Building Bazley's bound for ¹Σ⁺, ³Σ⁺ and ³Π in LiHeH⁴⁺ (line, R = 0.8 bohr)

Two electrons move in the continuum around fixed nuclei: Li, He and H lie on a line in that order, with spacing R, where R = 0.8. In atomic units Ĥ = h₁ + h₂ + 1/r₁₂, with h = −∇²/2 − 3/r_Li − 2/r_He − 1/r_H. Energies omit the nuclear repulsion, 2/0.8 + 6/0.8 + 3/1.6 = 11.875. The point group is C∞v, of whose rotations about the z axis only multiples of 45° are used to sort the states. In each of the sectors ¹Σ⁺ (totally symmetric), ³Σ⁺ and ³Π (transforming like x), the levels are E₀ ≤ E₁ ≤ …, with each multiplet counted once. Which configurations carry the lower bound on E₀?

Bounds are rounded outwards (lower ones down, upper ones up). Gaps and percentages come from the printed numbers.

The states of h below −0.86 are counted by the eigenvalues above 1 of its Birman–Schwinger kernel. Expanding that in 1950 Sturmians, with a bound on the rest, shows that eigenvalue number 31 is at most 0.966, so there are only 30: 10×σ + 6×π + 3×δ + φ. Gaussian orbitals |i⟩ approximate those, and 3×σ + 2×π more, marked °, allow for correlation. Bounds on their residuals prove h ≥ Σ eᵢ|i⟩⟨i| − 0.86(1 − P), where P projects on all 37. These are the main ones used below, with their radius about the centre of charge, their mean inverse distance from each kind of centre (which shows where they sit) and their e:

orbital | √⟨r²⟩ | ⟨1/r_Li⟩ | ⟨1/r_He⟩ | ⟨1/r_H⟩ | e
1σ | 0.657 | 2.71 | 1.72 | 0.77 | −7.966
2σ | 0.877 | 1.56 | 1.93 | 1.28 | −5.213
1π | 1.23 | 1.00 | 1.00 | 0.70 | −3.366
3σ | 1.62 | 0.82 | 0.97 | 0.87 | −2.941
4σ | 1.7 | 0.90 | 0.78 | 0.96 | −2.458
2π | 1.9 | 0.66 | 0.66 | 0.66 | −2.024
3π | 2.7 | 0.51 | 0.52 | 0.42 | −1.655
6σ | 3.2 | 0.43 | 0.48 | 0.42 | −1.482
6π | 4.7 | 0.31 | 0.31 | 0.27 | −0.978
10σ | 5.3 | 0.27 | 0.29 | 0.26 | −0.894
11σ° | 1.9 | 2.21 | 1.17 | 1.17 | −0.511
7π° | 2.0 | 1.23 | 1.11 | 0.75 | −0.300
12σ° | 1.8 | 1.60 | 1.71 | 0.81 | −0.186
8π° | 2.2 | 1.18 | 1.17 | 0.64 | −0.092
13σ° | 2.1 | 1.44 | 1.90 | 0.90 | 0.164

Without repulsion a configuration has its bare energy, the sum of its e. A state with an electron outside P is only known to lie above −7.966 − 0.86 = −8.826, a ceiling on every bound from these orbitals. Bazley's projection restores part of the repulsion: by Cauchy–Schwarz, 1/r₁₂ is at least the operator that is (Q r₁₂ Q)⁻¹ on a set Q of configurations and 0 elsewhere, so that replacement lowers every level. A bound is set either by an eigenvalue of the matrix inside Q or by something left outside. Q starts from the lowest configuration. Each later step adds the lowest one outside if that holds the bound down, and otherwise the one that gains most at that step. The first few give a certificate: with their bare energies D on a diagonal and a rounded matrix M ≥ Q r₁₂ Q, completing squares in D + M⁻¹ − x leaves as many negative ones as there are eigenvalues below x. That is done with the exact M⁻¹ and shown rounded, without terms under 0.0005, and rounding M and x can leave it a little below the table's row for the same configurations. The conclusions use each table's last row, and not these short certificates.

¹Σ⁺ has 13·14/2 (σ⊗σ) + 8·9/2 (π⊗π) + 3·4/2 (δ⊗δ) + 1·2/2 (φ⊗φ) = 134 configurations. From above, 256 correlated Gaussians give −14.2748, which leaves 1.6572 to recover from bare (1σ)².

added to Q | its bare energy | bound set by | E₀ ≥ | recovered
(1σ)² | −7.966 − 7.966 = −15.932 | Q's matrix | −14.602 | 80.3%
(2σ)² | −5.213 − 5.213 = −10.426 | Q's matrix | −14.570 | 82.2%
1σ 3σ | −7.966 − 2.941 = −10.907 | Q's matrix | −14.545 | 83.7%
1σ 13σ° | −7.966 + 0.164 = −7.802 | Q's matrix | −14.533 | 84.4%
1σ 6σ | −7.966 − 1.482 = −9.448 | Q's matrix | −14.523 | 85.0%
1σ 10σ | −7.966 − 0.894 = −8.860 | Q's matrix | −14.512 | 85.7%
1σ 12σ° | −7.966 − 0.186 = −8.152 | Q's matrix | −14.503 | 86.2%
all 134 |  | Q's matrix | −14.385 | 93.4%

For the first three, with x = −14.548:

rows of M | rows of M⁻¹, to four decimals | diagonal of D + M⁻¹ − x
0.753  −0.151  −0.176 | 1.3952  0.1751  0.1373 | 0.0112
−0.151  1.088  0.147 | 0.1751  0.9526  −0.0682 | 5.0746
−0.176  0.147  1.601 | 0.1373  −0.0682  0.6460 | 4.2870

The quadratic form is about 5.075(v₂ + 0.035v₁ − 0.013v₃)² + 4.286(v₃ + 0.033v₁)² + 0.0006v₁². Outside Q nothing is below 1σ 2σ at −13.179, so E₀ ≥ −14.548, against the table's −14.545.

³Σ⁺ has 13·12/2 (σ⊗σ) + 8·7/2 (π⊗π) + 3·2/2 (δ⊗δ) = 109 configurations. From above, 256 correlated Gaussians give −12.2317, which leaves 0.9473 to recover from bare 1σ 2σ.

added to Q | its bare energy | bound set by | E₀ ≥ | recovered
1σ 2σ | −7.966 − 5.213 = −13.179 | Q's matrix | −12.341 | 88.5%
2σ 3σ | −5.213 − 2.941 = −8.154 | Q's matrix | −12.321 | 90.6%
1σ 4σ | −7.966 − 2.458 = −10.424 | Q's matrix | −12.314 | 91.3%
1σ 3σ | −7.966 − 2.941 = −10.907 | Q's matrix | −12.308 | 91.9%
2σ 12σ° | −5.213 − 0.186 = −5.399 | Q's matrix | −12.303 | 92.5%
2σ 6σ | −5.213 − 1.482 = −6.695 | Q's matrix | −12.299 | 92.9%
1σ 11σ° | −7.966 − 0.511 = −8.477 | Q's matrix | −12.296 | 93.2%
all 109 |  | Q's matrix | −12.255 | 97.5%

For the first three, with x = −12.315:

rows of M | rows of M⁻¹, to four decimals | diagonal of D + M⁻¹ − x
1.193  −0.234  −0.164 | 0.8693  0.1075  0.0728 | 0.0053
−0.234  1.791  0.149 | 0.1075  0.5757  −0.0392 | 4.7367
−0.164  0.149  1.739 | 0.0728  −0.0392  0.5853 | 2.4763

The quadratic form is about 4.737(v₂ + 0.023v₁ − 0.008v₃)² + 2.476(v₃ + 0.030v₁)² + 0.0007v₁². Outside Q nothing is below 1σ 3σ at −10.907, so E₀ ≥ −12.315, against the table's −12.314.

³Π has 13·8 (σ⊗π) + 8·3 (π⊗δ) + 3·1 (δ⊗φ) = 131 configurations. From above, 256 correlated Gaussians give −10.4858, which leaves 0.8462 to recover from bare 1σ 1π.

added to Q | its bare energy | bound set by | E₀ ≥ | recovered
1σ 1π | −7.966 − 3.366 = −11.332 | Q's matrix | −10.581 | 88.7%
1σ 3π | −7.966 − 1.655 = −9.621 | Q's matrix | −10.566 | 90.5%
1σ 8π° | −7.966 − 0.092 = −8.058 | Q's matrix | −10.558 | 91.5%
1σ 6π | −7.966 − 0.978 = −8.944 | Q's matrix | −10.549 | 92.5%
1π 3σ | −3.366 − 2.941 = −6.307 | Q's matrix | −10.542 | 93.4%
2σ 2π | −5.213 − 2.024 = −7.237 | Q's matrix | −10.538 | 93.8%
2σ 7π° | −5.213 − 0.300 = −5.513 | Q's matrix | −10.536 | 94.1%
all 131 |  | Q's matrix | −10.506 | 97.6%

For the first three, with x = −10.559:

rows of M | rows of M⁻¹, to four decimals | diagonal of D + M⁻¹ − x
1.332  −0.315  −0.133 | 0.7845  0.1075  0.0831 | 0.0115
−0.315  2.583  −0.369 | 0.1075  0.4140  0.0964 | 1.3520
−0.133  −0.369  1.733 | 0.0831  0.0964  0.6039 | 3.1049

The quadratic form is about 3.105(v₃ + 0.027v₁ + 0.031v₂)² + 1.349(v₂ + 0.078v₁)² + 0.0011v₁². Outside Q nothing is below 1σ 2π at −9.990, so E₀ ≥ −10.559, against the table's −10.558.

Taking out of the full Q every configuration with an orbital of one symmetry lowers the bounds by:

orbitals | ¹Σ⁺ | ³Σ⁺ | ³Π
σ | 1.547 (to bare (1σ)²) | 0.924 (to bare 1σ 2σ) | 0.826 (to bare 1σ 1π)
π | 0.040 | 0.008 | 0.826 (to bare 1σ 1π)
δ | under 0.001 | under 0.001 | 0.004
φ | under 0.001 | unused | under 0.001

The full bounds took 34 s. In the vector that attains each (uncertified), the slack comes from the projected repulsion and from replacing h by e. Those two parts reach from the unrounded bound up to that vector's own true energy, and so need not add up to the gap to the Gaussians' upper bound. That gap is also given relative to the ionization energy (the ion's ground energy, from a separate trial function, less this level's upper bound: −7.963 + 14.274 = 6.311 for ¹Σ⁺, −7.963 + 12.231 = 4.268 for ³Σ⁺, −7.963 + 10.485 = 2.522 for ³Π).

sector | leading weights | true − projected repulsion | ⟨h₁ + h₂⟩ − bare | gap
¹Σ⁺ | (1σ)² 0.984, 1σ 2σ 0.0072, 1σ 3σ 0.0028 | 1.5885 − 1.4748 = 0.1137 | 0.0101 | 0.1102 (1.7%)
³Σ⁺ | 1σ 2σ 0.993, 1σ 3σ 0.0020, 1σ 4σ 0.0015 | 0.9191 − 0.9019 = 0.0172 | 0.0079 | 0.0233 (0.55%)
³Π | 1σ 1π 0.983, 1σ 3π 0.0099, 1σ 2π 0.0029 | 0.8087 − 0.7917 = 0.0170 | 0.0066 | 0.0202 (0.80%)